A dilute two-dimensional Bose gas with one repulsive step

Spinless bosons fill the plane, with ħ = mass = 1 and a pair potential v(r) that is 1 up to r = 1 and 0 beyond. We bound the ground-state energy per particle, e, in the thermodynamic limit, at the densities n = 0.005, n = 0.000005, n = 5×10⁻²⁰ and n = 5×10⁻⁴¹.

Bounds on e are rounded outwards (lower ones down, upper ones up), and the gaps between them come from the printed numbers. Each k² is rounded down.

Solve ∇²f = vf outwards, with I₀(κr) and K₀(κr), κ = √v: κ = 1 gives f′/f = 0.4464 at r = 1. Matching ln(r/a) gives the scattering length a = exp(−1/0.4464) = 0.1064. Energies marked * are in units of the dilute limit, 2πn/|ln na²|.

Dyson's lemma. If −∇²f + vf = k²f has f > 0 and f′ ≥ 0 up to R, then integrating along rays in the other particles' Voronoi cells gives H ≥ k²X/2, where X counts the particles with a neighbour within R. The others form a packing, so their share is at most 2/(√3 nR²) (Thue), and e ≥ k²(1 − share)/2.

From above, take such an f with f′(b) just above 0, scaled to 1 from b on. Its product over pairs has e = (n/2)∫g(v − ½∇²ln f) (Jackson–Feenberg). The bracket is nonnegative, and as f ≤ 1 the pair distribution obeys g ≤ f²/(1 − h)², with h = n∫(1 − f²). So e ≤ e₂/(1 − h)², where e₂ = (n/2)∫(f′² + vf²).

Quantity | n = 0.005 | n = 0.000005 | n = 5×10⁻²⁰ | n = 5×10⁻⁴¹
na² | 0.0000566 | 5.66×10⁻⁸ | 5.66×10⁻²² | 5.66×10⁻⁴³
R | 21 | 690 | 6.7×10⁹ | 2.1×10²⁰
k² | 0.000992 | 5.22×10⁻⁷ | 1.84×10⁻²¹ | 9.39×10⁻⁴³
packed share | 0.5237 | 0.485 | 0.5145 | 0.5237
e* ≥ | 0.0735 | 0.0713 | 0.0695 | 0.0692
b | 6 | 200 | 2×10⁹ | 6×10¹⁹
h | 0.0722 | 0.04285 | 0.0134 | 0.00595
e₂* | 1.2795 | 1.14153 | 1.0448 | 1.02322
e* ≤ | 1.4864 | 1.2461 | 1.0734 | 1.0356

Cells (Lieb–Yngvason). In Neumann cells of side ℓ, keep a share η of the kinetic energy, with gap Δ = ηπ²/(2ℓ²), and turn the rest into UX, with U = (1 − η)k²/2. In the constant state |0⟩ of p particles, let q be the chance that a pair is within R, and q₀ ≤ 1 its value without walls. Then ⟨X⟩ ≥ x = p(q/q₀)(1 − (1 − q₀)^(p−1)), and counting pairs gives ⟨X²⟩/⟨X⟩ ≤ w = min(p, p(p − 1)q[2 + (p − 2)(4q₀ + (p − 3)q)]/x). Since X ≥ X|0⟩⟨0|X/⟨X⟩, the cell's energy Eₚ is at least the smaller root of E² − (Δ + Uw)E + ΔUx, and E₁ = 0. If Eₚ ≥ μp − c up to a p at which Eₚ ≥ μp, superadditivity extends that to all p, and e ≥ μ − c/(nℓ²). The tables show a few p, and their x, w and Eₚ* use unrounded inputs.

n = 0.005: ℓ = 20, R = 6.5, k² = 0.0138 and η = 0.65 give Δ* = 2.50, U* = 0.752 and q = 0.2459. Take μ* = 0.21477.
p | 2 | 3 | 5
x | 0.4917 | 1.230 | 2.966
w | 2.000 | 3.000 | 5.000
Eₚ* | 0.24580 | 0.54946 | 1.0744
Eₚ* − μ*p | −0.18374 | −0.09485 | 0.00055
The worst of all p ≤ 5 is p = 1, so e* ≥ 0.21477 − 0.21477/2, which certifies 0.107.

n = 0.000005: ℓ = 660, R = 200, k² = 0.00000734 and η = 0.58 give Δ* = 3.49, U* = 0.819 and q = 0.2185. Take μ* = 0.2581.
p | 2 | 4 | 6
x | 0.4370 | 1.938 | 3.716
w | 2.000 | 4.000 | 6.000
Eₚ* | 0.2563 | 0.9529 | 1.549
Eₚ* − μ*p | −0.2599 | −0.0795 | 0.0004
The worst of all p ≤ 6 is p = 2, so e* ≥ 0.2581 − 0.2599/2.178, which certifies 0.138.

n = 5×10⁻²⁰: ℓ = 6.6×10⁹, R = 2.2×10⁹, k² = 1.79×10⁻²⁰ and η = 0.32 give Δ* = 5.65, U* = 0.948 and q = 0.2565. Take μ* = 0.3846.
p | 2 | 4 | 6
x | 0.5129 | 2.128 | 3.893
w | 2.000 | 4.000 | 6.000
Eₚ* | 0.3834 | 1.421 | 2.308
Eₚ* − μ*p | −0.3858 | −0.1174 | 0.0004
The worst of all p ≤ 6 is p = 2, so e* ≥ 0.3846 − 0.3858/2.178, which certifies 0.207.

n = 5×10⁻⁴¹: ℓ = 2.3×10²⁰, R = 5.8×10¹⁹, k² = 1.26×10⁻⁴¹ and η = 0.36 give Δ* = 10.4, U* = 1.25 and q = 0.1590. Take μ* = 0.5016.
p | 2 | 6 | 9
x | 0.3181 | 3.209 | 5.960
w | 2.000 | 6.000 | 9.000
Eₚ* | 0.3286 | 2.752 | 4.521
Eₚ* − μ*p | −0.6746 | −0.2576 | 0.0066
The worst of all p ≤ 9 is p = 2, so e* ≥ 0.5016 − 0.6746/2.645, which certifies 0.246.

Result | n = 0.005 | n = 0.000005 | n = 5×10⁻²⁰ | n = 5×10⁻⁴¹
e* ≥, cells reoptimized for Temple's Ux(Δ − Uw)/(Δ − Ux) | 0.0809 | 0.104 | 0.181 | 0.229
best gap/upper bound | 93% | 89% | 81% | 76%